Choosing moments to bound the energy of a seven-site cluster with 12 bonds in the attractive Hubbard model

The seven sites have one orbital each, and the 12 bonds are 1–2–3–4–5, 6–7, 1–3, 1–4, 1–5, 2–4, 2–5, 2–6 and 3–5. The Hamiltonian is H = −t Σ hᵢⱼ + U Σ nᵢ↑nᵢ↓, where hᵢⱼ = Σσ (c†ᵢσ cⱼσ + h.c.) hops along a bond. Here t = 1 and U = −2, so energies are in units of t.

E₀ is the lowest energy of this finite lattice model with seven electrons. Which of 12 families of constraints raise a lower bound on it most cheaply?

Bounds are rounded outwards (lower ones down, upper ones up). Unless stated otherwise, gaps and percentages come from the printed numbers.

The one-electron levels are −4.055, −1.161, 0.493, 1 (three times) and 1.723, so seven free electrons leave an open shell, with one in the three orbitals at 1, at a total of −8.45. With the interaction, the best determinant found gives E₀ ≤ −12.62359, and a Lanczos vector of spin 1/2 over 1225 determinants gives E₀ ≤ −12.79112. Their difference, 0.16753, serves as the correlation energy.

A ground state chosen with total Sᶻ = ½ makes the matrix ⟨A†B⟩ positive semidefinite for A, B in any list of operators, and has ⟨A†(Σnᵢ − 7)⟩ = ⟨A†(Sᶻ − ½)⟩ = 0, so the least ⟨H⟩ under these conditions is a lower bound. The first list has 1, cᵢσ, nᵢ, nᵢ↑nᵢ↓, cᵢ↑cᵢ↓, the spins Sᵢ and their adjoints. Operators that lead to an impossible sector are set to annihilate the state. Averaging over the 24 permutations of the sites that preserve H leaves 100 unknown moments, and the bound is −14.44519, which up to rounding is the free value plus U for three pairs. No state has the optimal moments found. They make site 6 empty, single and double with probabilities p₀ = 0.348, p₁ = 0.000 and p₂ = 0.652, for which Cauchy–Schwarz limits √(⟨h₂₆⟩² + ⟨h₆₇⟩²) to √(8p₁)(√p₀ + √p₂) = 0.00, yet they have √(1.589² + 0.808²) = 1.78.

At site 1 the equations of motion are
  [c₁↑, H] = −c₂↑ − c₃↑ − c₄↑ − c₅↑ − 2n₁↓c₁↑,
  [n₁↓c₁↑, H] = −2n₁↓c₁↑ − (n₁↓c₂↑ − S⁻₁c₂↓ + c†₂↓c₁↑c₁↓) − (n₁↓c₃↑ − S⁻₁c₃↓ + c†₃↓c₁↑c₁↓) − (n₁↓c₄↑ − S⁻₁c₄↓ + c†₄↓c₁↑c₁↓) − (n₁↓c₅↑ − S⁻₁c₅↓ + c†₅↓c₁↑c₁↓).
They suggest some of these 12 candidates, each taken together with adjoints, spin-rotated images and i ↔ j:
- Hubbard operators: nᵢ↓cᵢ↑ on the 7 sites
- hops: Σσ c†ᵢσ cⱼσ on the 12 bonds
- triplet pairs: cᵢ↑cⱼ↑ on the 12 bonds
- spin-dressed electrons: Sᶻᵢcⱼ↑ + S⁻ᵢcⱼ↓ on the 12 bonds
- charge-dressed electrons: nᵢcⱼ↑ on the 12 bonds
- pair-dressed holes: c†ⱼ↓cᵢ↑cᵢ↓ on the 12 bonds
- spin-3/2 operators: S⁺ᵢcⱼ↓ on the 12 bonds
- spin twists: Sᵢ×Sⱼ on the 12 bonds
- distant spin dressings: Sᶻᵢcₖ↑ + S⁻ᵢcₖ↓ on the 5 pairs i, k two bonds apart
- distant pairs: cᵢσ cₖσ′ on the 5 pairs i, k two bonds apart
- two-site density matrices: ρ ⪰ 0 on the 12 bonds
- four-site density matrices: ρ ⪰ 0 on the 15 connected sets of four

Each round tries every candidate left. The table gives the share of the remaining gap that it closes, and in brackets the moments that it adds. Of those that close at least 2% and a third of the round's largest share, the best per added moment is kept. A row ends when its family is kept, and too large means over 3500 moments. We stop after six rounds. Figures for sets whose bounds aren't printed use unrounded values.

candidate | round 1 | round 2 | round 3 | round 4 | round 5 | round 6
Hubbard operators | 76% (40) | 72% (18)
hops | 29% (63) | 4% (49) | 5% (49) | 0% (39) | 1% (34) | 0.2% (22)
triplet pairs | 0% (32) | 0.5% (25) | 0% (25) | 0% (25) | 6% (20) | 1% (10)
spin-dressed electrons | 41% (117) | 9% (95) | 24% (127) | 34% (170) | 48% (212)
charge-dressed electrons | 1% (109) | 3% (87) | 59% (115)
pair-dressed holes | 0% (94) | 14% (80) | 19% (116) | 73% (145)
spin-3/2 operators | 4% (162) | 5% (143) | 7% (175) | 12% (218) | 29% (260) | 59% (218)
spin twists | 0% (23) | 4% (23) | 1% (23) | 0% (23) | 0.1% (23) | 0% (18)
distant spin dressings | 9% (47) | 3% (47) | 9% (55) | 9% (102) | 14% (129) | 10% (144)
distant pairs | 0% (29) | 0% (29) | 3% (21) | 1% (21) | 4% (11) | 1% (11)
two-site density matrices | 49% (22)
four-site density matrices | too large | too large | too large | too large | too large | too large

round | added | moments | largest block | seconds for the kept set | E₀ ≥ | gap/correlation energy
1 | two-site density matrices | 122 | 11 | 0.07 | −13.63320 | 503%
2 | Hubbard operators | 140 | 11 | 0.07 | −13.03095 | 143%
3 | charge-dressed electrons | 255 | 17 | 0.1 | −12.88938 | 59%
4 | pair-dressed holes | 400 | 26 | 0.2 | −12.81755 | 16%
5 | spin-dressed electrons | 612 | 35 | 0.5 | −12.80480 | 8.2%
6 | spin-3/2 operators | 830 | 44 | 1.1 | −12.79672 | 3.3%

The charge-dressed electrons work together with the Hubbard operators: they raise the bound by 0.028 in round 2, but by 0.14157 in round 3. Once the two-site density matrices are in, the gain from spin-dressed electrons falls from 0.671 to 0.072. Leaving one family out of the final set multiplies its gap by 1.00 (two-site density matrices), 14 (Hubbard operators), 6.4 (charge-dressed electrons), 8.1 (pair-dressed holes), 3.3 (spin-dressed electrons) and 2.4 (spin-3/2 operators).

Here are some uncertified moments of the optima found, beside the symmetry-averaged trial state's. Some spin correlations are left out.

moment | round 1 | round 2 | round 6 | trial state
⟨n₁⟩ | 0.833 | 0.757 | 0.710 | 0.706
⟨n₂⟩ | 0.787 | 0.933 | 0.841 | 0.836
⟨n₆⟩ | 1.306 | 1.358 | 1.450 | 1.458
⟨n₇⟩ | 1.574 | 1.679 | 1.869 | 1.882
⟨n₁↑n₁↓⟩ | 0.312 | 0.241 | 0.167 | 0.162
⟨n₂↑n₂↓⟩ | 0.297 | 0.316 | 0.239 | 0.235
⟨n₆↑n₆↓⟩ | 0.540 | 0.520 | 0.582 | 0.588
⟨n₇↑n₇↓⟩ | 0.683 | 0.731 | 0.885 | 0.896
⟨h₁₂⟩ | 0.574 | 0.500 | 0.522 | 0.522
⟨h₁₃⟩ | 0.595 | 0.653 | 0.676 | 0.680
⟨h₂₆⟩ | 1.291 | 1.256 | 1.410 | 1.414
⟨h₆₇⟩ | 0.936 | 0.793 | 0.499 | 0.478
⟨S₁·S₂⟩ | – | – | −0.027 | −0.027
⟨S₁·S₃⟩ | – | – | −0.029 | −0.029
⟨S₂·S₆⟩ | – | – | −0.136 | −0.138
⟨S₆·S₇⟩ | – | – | −0.030 | −0.028

The mean occupations per one-electron orbital, each rounded on its own, are:

level | round 1 | round 2 | round 6 | trial state
−4.055 | 1.999 | 1.984 | 1.972 | 1.973
−1.161 | 1.996 | 1.970 | 1.973 | 1.974
0.493 | 1.371 | 1.583 | 1.805 | 1.819
1.000 | 0.536 | 0.431 | 0.372 | 0.366
1.723 | 0.027 | 0.170 | 0.134 | 0.136

With the multipliers checked in interval arithmetic, the families kept give −12.79672 ≤ E₀ ≤ −12.79112. For other values of U, here is the bracket with the first list and Hubbard operators, and the share of it that one more family closes. Families that would need 1800 moments or more in the original model are left out.

U | −8 | 1 | 2 | 4 | 8 | 16
E₀ ≤ | −28.778 | −6.625 | −5.548 | −4.030 | −2.468 | −1.333
E₀ ≥ | −29.881 | −7.018 | −6.253 | −5.197 | −3.853 | −2.458
hops | 1% | 1% | 0.5% | 1% | 2% | 1%
triplet pairs | 0% | 0% | 0% | 0% | 0% | 0%
spin-dressed electrons | 28% | 77% | 88% | 87% | 90% | 94%
charge-dressed electrons | 42% | 23% | 19% | 18% | 18% | 16%
pair-dressed holes | 33% | 4% | 6% | 9% | 9% | 7%
spin-3/2 operators | 24% | 1% | 1% | 1% | 1% | 1%
spin twists | 0% | 0% | 0% | 0% | 0% | 0%
distant spin dressings | 4% | 10% | 7% | 5% | 2% | 1%
distant pairs | 0% | 0% | 0% | 0% | 0% | 0%
two-site density matrices | 47% | 27% | 30% | 36% | 46% | 55%